The first electron miniband of a nonpolar ZnO/MgZnO superlattice with four layers in 5 nm

At zero in-plane momentum, an electron's envelope u(z) has H = −(d/dz) p (d/dz) + V, with p = (38.1/m) meV nm² for a relative mass m. These model layers repeat without end:

layer | material | d (nm) | V (meV) | m
1 | Mg0.3Zn0.7O | 0.8 | 420 | 0.3
2 | ZnO | 1.5 | 0 | 0.24
3 | Mg0.3Zn0.7O | 1.2 | 420 | 0.3
4 | Mg0.1Zn0.9O | 1.5 | 140 | 0.26

Enclose miniband 1 for all Bloch vectors, in meV.

All bounds are rounded outwards (lower ones down, upper ones up). Widths, gaps and percentages come from the printed bounds.

A free (Neumann) cut lets u jump, so it can only lower the levels. A hard (Dirichlet) one forces u = 0, and can only raise them. Neither leaves any dependence on the Bloch vector. Cutting all four interfaces leaves boxes with levels V + p(jπ/d)², from j = 0 if free and j = 1 if hard. Here p ≈ 127.0, 158.75, 127.0, 146.54 and pπ²/d² ≈ 1958, 696.4, 870.4, 642.8. Rounded outwards, the free levels start 0, 140 and the hard ones 697, 783.

Cutting through the middles of layers 1 and 3 leaves two wells.

between layers | lowest free levels ≥ | lowest hard levels ≤
1 and 3 | 132.8, 528.9 | 257.5, 1036.4
3 and 1 | 234.8 | 378.4

Sorted, these put miniband 1 in [132.8, 257.5] and miniband 2 above 234.8, which doesn't separate them.

Each level is certified by a count. A layer's solution with end values u and w gives ⟨H − E⟩ = a(u² + w²) − 2buw, where q = √(|E − V|/p), a = pq cot qd and b = pq/sin qd (hyperbolic if E < V). Adding these forms gives an exact Schur complement, a cyclic matrix in which neighbouring interfaces couple by −b (the last by +b if u is antiperiodic). So the levels below E number Σ ⌊qd/π⌋, over layers with E > V, plus that matrix's negative pivots (Wittrick–Williams).

By Floquet theory the bottom of miniband 1 is the first periodic level. At E = 164.1, with p and q unrounded in the later columns:

layer | E − V | q | qd | a | b
1 | −255.9 | 1.4195 | 1.136 | 221.762 | 129.147
2 | 164.1 | 1.0167 | 1.525 | 7.386 | 161.572
3 | −255.9 | 1.4195 | 1.703 | 192.637 | 67.894
4 | 24.1 | 0.4055 | 0.608 | 85.334 | 103.988

From the interface before layer 1, the diagonal is 307.096, 229.148, 200.023, 277.971 and the corner entry −103.988. These rounded entries have pivots 307, 175, 50.7, 0.49, of the same signs as the exact ones, so the count is 0 + 0 = 0 and the bottom is above 164.1.

The top of miniband 1 is the first antiperiodic level. At E = 179.6:

layer | E − V | q | qd | a | b
1 | −240.4 | 1.3758 | 1.101 | 218.21 | 130.71
2 | 179.6 | 1.0636 | 1.595 | −4.17 | 168.90
3 | −240.4 | 1.3758 | 1.651 | 188.09 | 69.61
4 | 39.6 | 0.5198 | 0.780 | 77.04 | 108.34

From the interface before layer 1, the diagonal is 295.25, 214.04, 183.92, 265.13 and the corner entry 108.34. These rounded entries have pivots 295, 156, 1.3, −39.8, of the same signs as the exact ones, so the count is 0 + 1 = 1 and the top is below 179.6.

Bisecting on the same count gives the levels for each choice of cut:

cut at | bottom ≥ | top ≤ | excess over the last row's width | time
every interface | 0 | 697 | 4423% | –
every barrier | 132.8 | 257.5 | 709% | 0.2 s
middle of layer 1 only | 146.3 | 216.9 | 358% | 60 ms on average
middle of layer 2 only | 163 | 284 | 685% | –
middle of layer 3 only | 155.4 | 193.6 | 148% | –
middle of layer 4 only | 163.1 | 181.2 | 17% | –
no cut | 164.12 | 179.53 | – | 42 ms

The free cut in layer 1 loses about 18 at the bottom. Adding γu² just after it and subtracting γu² just before it changes nothing in the uncut crystal, but makes the bound 158.24 at γ = 48, 164.12 at γ = 95 and 44.74 at γ = 190 meV nm. These γ are chosen from the uncut crystal's edge state, as about half, once and twice its p(du/dz)/u ≈ 95.4 there.

With no cut, the bottom is also at most 164.13 and the top at least 179.52, so the width lies in [15.39, 15.41]. Miniband 2 starts in [285.11, 285.12], so the gap above lies in [105.58, 105.60].